The best order of 7 unequal line charges on a ring

7 classical particles move on a circle of radius 1: 2 of kind A (charge q = 2), 1 of kind B (charge q = 3), 2 of kind C (charge q = 4), 1 of kind D (charge q = 6) and 1 of kind E (charge q = 9). A pair at chord distance r adds −qq′ ln r. Find the order in the ground state, and enclose its energy E₀.

Bounds, including the cost of other orders, are rounded outwards (lower ones down, upper ones up), and the closest rival's energy down and its slack up. Percentages come from the printed bounds.

Clusters first. Each pair is best off diametrically opposite, which gives AA 1 × (−2.7726), AB 2 × (−4.1589), AC 4 × (−5.5452), AD 2 × (−8.3178), AE 2 × (−12.4766), BC 2 × (−8.3178), BD 1 × (−12.4766), BE 1 × (−18.715), CC 1 × (−11.0904), CD 2 × (−16.6355), CE 2 × (−24.9533), DE 1 × (−37.4299). So E₀ ≥ −254.39. The sum of a triple's three such pair energies has the minimum (certified as below) AAB −8.859 (×1), AAC −11.229 (×2), AAD −16.152 (×1), AAE −23.796 (×1), ABC −14.535 (×4), ABD −20.587 (×2), ABE −30.016 (×2), ACC −17.995 (×2), ACD −25.202 (×4), ACE −36.441 (×4), ADE −49.707 (×2), BCC −22.065 (×1), BCD −30.180 (×2), BCE −42.941 (×2), BDE −56.705 (×1), CCD −35.436 (×1), CCE −49.763 (×1), CDE −64.091 (×2). Each pair lies in 5 triples, and dividing the total by 5 gives E₀ ≥ −210.20. The 35 clusters of 4, divided by 10, give −181.65. The 21 clusters of 5, divided by 10, give −161.07.

In a fixed cyclic order a pair's angle θ stays between 0 and 2π, and with r = 2 sin(θ/2) its energy has a second derivative of at least (1/4)qq′. Under shifts δ with Σqδ = 0, the pairs' Taylor terms ½ × (1/4)qq′(δ − δ′)² add up to (15/4)Σqδ², as Σq = 30. So trial angles with net torques G (per radian) bound their whole order by E ≥ E_trial − Σ (1/15)G²/q. Take ACBDCAE at 0, 39.4, 83.7, 137.5, 197.3, 237.1, 298.6 degrees. For each later particle, a row gives the distance, the pair energy and the torque on that particle, each calculated from the angles.
A₁ | 0.674, 3.15394, 11.17157 | 1.334, −1.730736, 3.34943 | 1.864, −7.472798, 2.33327 | 1.977, −5.45366, −0.60851 | 1.757, −2.253978, −1.08817 | 1.021, −0.375599, −15.15773
C₂ | 0.754, 3.387315, 14.73931 | 1.511, −9.899588, 10.41307 | 1.963, −10.790935, 1.56229 | 1.976, −5.449362, −0.62281 | 1.541, −15.568155, −14.8909
B₃ | 0.905, 1.799363, 17.73997 | 1.674, −6.179212, 3.92629 | 1.946, −3.995759, 0.70917 | 1.908, −17.442906, −4.24359
D₄ | 0.997, 0.072698, 20.86864 | 1.528, −5.084312, 5.07039 | 1.973, −36.69211, 4.49403
C₅ | 0.681, 3.076374, 11.04988 | 1.547, −15.697526, 14.75908
A₆ | 1.023, −0.402028, 15.12764
particle | G | slack
A₁ | 0.00014 | 6.5×10⁻¹⁰
C₂ | −0.02939 | 1.4×10⁻⁵
B₃ | −0.0431 | 4.1×10⁻⁵
D₄ | 0.05325 | 3.2×10⁻⁵
C₅ | −0.06025 | 6.1×10⁻⁵
A₆ | −0.00918 | 2.8×10⁻⁶
E₇ | 0.08853 | 5.8×10⁻⁵
The rows' pair energies sum to −14.132831 − 38.320725 − 25.818514 − 41.703724 − 12.621152 − 0.402028. The minimum for ACBDCAE is therefore in [−132.99919, −132.99897].

trial for ACBDCAE | lower | upper | gap/(Σ_pairs qq′)
equal spacing | −137.6 | −130.5 | 1.9%
equilibrium rounded to 5° | −133.32 | −132.78 | 0.15%
equilibrium rounded to 1° | −133.014 | −132.989 | 0.0068%
equilibrium rounded to 0.1° | −132.99919 | −132.99897 | 6.0×10⁻⁵%
Here Σ_pairs qq′ = 367. Measured from the final upper bound, the cluster bounds leave 33%, 21%, 13% and 7.6%.

The closest rival, ABDCCAE, taken at 0, 34.5, 88.5, 148.1, 197.9, 237.4, 298.8, has the torques −0.021, 0.024, 0.014, 0.034, −0.029, −0.001, −0.021, so it can't go below its energy less its slack, −132.99714 − 0.00007 = −132.99721. Certifying all 90 orders (up to rotation and reflection) at their equilibria, in interval arithmetic, took 0.1 s. The table has the lowest 14 and the highest two.
rank | order | spacings, each to the nearest degree | E, at least
1 | ACBDCAE | 39, 44, 54, 60, 40, 62, 61 | −132.999061
2 | ABDCCAE | 35, 54, 60, 50, 40, 61, 61 | −132.99716
3 | ACCBDAE | 39, 49, 44, 54, 50, 62, 61 | −132.9797
4 | ACADCBE | 39, 39, 48, 60, 45, 68, 61 | −132.9706
5 | ABCDCAE | 34, 44, 60, 60, 40, 62, 61 | −132.9704
6 | ACBEACD | 39, 45, 68, 62, 40, 60, 48 | −132.9678
7 | ABEACCD | 34, 68, 61, 40, 50, 60, 48 | −132.9676
8 | AADCCBE | 29, 48, 60, 50, 45, 68, 61 | −132.9563
9 | ACBCDAE | 39, 44, 44, 60, 50, 62, 61 | −132.9511
10 | ACCADBE | 39, 49, 38, 48, 55, 69, 61 | −132.9504
11 | ACCBEAD | 38, 49, 45, 68, 62, 49, 48 | −132.9487
12 | ABCCDAE | 34, 44, 49, 60, 50, 62, 61 | −132.9471
13 | ACBDACE | 39, 44, 54, 48, 39, 74, 61 | −132.9340
14 | ACADBCE | 39, 39, 48, 54, 45, 74, 61 | −132.9310
89 | AABCDEC | 27, 32, 43, 60, 86, 74, 38 | −132.436
90 | AABCEDC | 27, 32, 44, 74, 86, 60, 37 | −132.429
The first equilibrium's energy is at most −132.999060. So −132.999061 ≤ E₀ ≤ −132.999060, and the ground state is ACBDCAE. Any inequivalent order costs at least 0.0019 more, about 0.00052% of Σ_pairs qq′.